A one-dimensional complex A₃B₂ with contact forces

The real line holds three bosons A of mass 9 and charge −1 and two bosons B of mass 1 and charge 1. H = Σpᵢ²/2mᵢ + Σgᵢⱼδ(xᵢ − xⱼ) over ten pairs (ħ = 1), with the charges' products g(AA) = 1, g(AB) = −1 and g(BB) = 1. Is A₃B₂ stable, and where is the bottom E of its spectrum?

Decimal bounds are rounded outwards (lower ones down, upper ones up). Percentages come from the printed bounds.

A pair of reduced mass μ has the cusp exp(−κ|x|), with κ = −μg: κ(AA) = −1 × 9/2 = −9/2, κ(AB) = 1 × 9/10 = 9/10 and κ(BB) = −1 × 1/2 = −1/2. So AB is bound at −½ × 9/10 × 1 = −9/20.

Hall–Post: the internal kinetic energy is the sum of the pairs' relative ones with weights (mᵢ + mⱼ)/29, and each weight divides that pair's energy. Dropping the AA and BB repulsion leaves E ≥ −6 × (9/20)/(10/29) = −783/100 = −7.8300.

Barta: E is at least the least Hψ/ψ of any positive ψ. The product ψ of the ten cusps cancels every δ, and decays in each gap at the rate a = Σκ of the pairs spanning it. With vᵢ = −∂ᵢ ln ψ/mᵢ, the six orderings up to reflection have
ordering | a | v | Hψ/ψ = −Σ½mv²
AAABB | −36/5, −27/5, 27/5, 11/5 | 4/5, −1/5, −6/5, 16/5, 11/5 | −72/25 − 9/50 − 162/25 − 128/25 − 121/50 = −427/25
AABAB | −36/5, −27/5, −34/5, 11/5 | 4/5, −1/5, 7/5, −1, 11/5 | −72/25 − 9/50 − 49/50 − 9/2 − 121/50 = −274/25
AABBA | −36/5, −27/5, −34/5, −36/5 | 4/5, −1/5, 7/5, 2/5, −4/5 | −72/25 − 9/50 − 49/50 − 2/25 − 72/25 = −7
ABAAB | −36/5, −34/5, −34/5, 11/5 | 4/5, −2/5, 0, −1, 11/5 | −72/25 − 2/25 − 9/2 − 121/50 = −247/25
ABABA | −36/5, −34/5, −34/5, −36/5 | 4/5, −2/5, 0, 2/5, −4/5 | −72/25 − 2/25 − 2/25 − 72/25 = −148/25
BAAAB | 11/5, −34/5, −34/5, 11/5 | −11/5, 1, 0, −1, 11/5 | −121/50 − 9/2 − 9/2 − 121/50 = −346/25
The least value, in AAABB, proves E ≥ −427/25 = −17.0800. The rate between A and A₂B₂ is −36/5, so ψ is not normalizable and is no trial state.

The v need not be a gradient. Squaring ∂ᵢ + mᵢvᵢ proves E ≥ −max Σ½mv² whenever the separation speeds of two neighbours, before and after their exchange, add up to at least −2g: −2 for AA, 2 for AB and −2 for BB. The optimum rounds to this, with v reversed and negated in mirror images.
ordering | v | Σ½mv²
AAABB | 0, 0, −0.35, 2.08, 1.08 | 3.29765
AABAB | 0, −0.53, 0.69, 0.26, 1.72 | 3.2855
AABBA | 0, −0.61, 0.97, −0.03, 0.51 | 3.3158
ABAAB | −0.42, −0.33, 0.45, −0.19, 1.65 | 3.2832
ABABA | −0.58, −0.42, 0, 0.42, 0.58 | 3.204
BAAAB | −1.72, 0.19, 0, −0.19, 1.72 | 3.2833
In AAABB, for instance, AA has 2 × 0 = 0, AA has 2 × (−0.35) = −0.7, AB has 2.43 − 0.43 = 2 with AABAB and BB has 2 × (−1) = −2. Hence E ≥ −3.3158.

For an upper bound, let the rate in a gap depend freely on the two groups that it separates: a = 0.9 for A–A₂B₂, 1.6 for B–A₃B, 2.3 for A₂–AB₂, 1 for AB–A₂B and 4 for B₂–A₃.
ordering | probability | v | Σ½mv² | contacts Σga
AAABB | 0.0312 | −0.1, −7/45, −17/90, 2.4, 1.6 | 4.474 | 0.9 + 2.3 − 4 + 1.6 = 0.8
AABAB | 0.1247 | −0.1, −7/45, 1.3, −1/15, 1.6 | 2.299 | 0.9 − 2.3 − 1 − 1.6 = −4
AABBA | 0.2217 | −0.1, −7/45, 1.3, 0.1, 0.1 | 1.049 | 0.9 − 2.3 + 1 − 0.9 = −1.3
ABAAB | 0.2868 | −0.1, −0.1, 0, −1/15, 1.6 | 1.350 | −0.9 − 1 + 1 − 1.6 = −2.5
ABABA | 0.2549 | −0.1, −0.1, 0, 0.1, 0.1 | 0.1000 | −0.9 − 1 − 1 − 0.9 = −3.8
BAAAB | 0.0807 | −1.6, 1/15, 0, −1/15, 1.6 | 2.600 | −1.6 + 1 + 1 − 1.6 = −1.2
The unrounded entries give E ≤ −1.2635, and sums of 3, 8 and 24 such functions, with identical particles told apart and then symmetrized, give −1.5761, −1.6512 and −1.7503 (9.1 s).

Against E ≤ −1.7503, relative gaps are 347% for Hall–Post, 876% for Barta and 88% for the unrounded v, whose bound is −3.2868 (20 ms). Dropping the AA repulsion lowers that to −3.974. Dropping the BB repulsion lowers that to −4.028.

The same bound on the fragments gives thresholds of at least −1.9783 for B + A₃B, at least −1.8767 for A + A₂B₂, at least −1.6523 for AB + A₂B, at least −0.6464 for A₂ + AB₂ and 0 for B₂ + A₃. The upper bound is not below the value for B + A₃B, so stability is left open.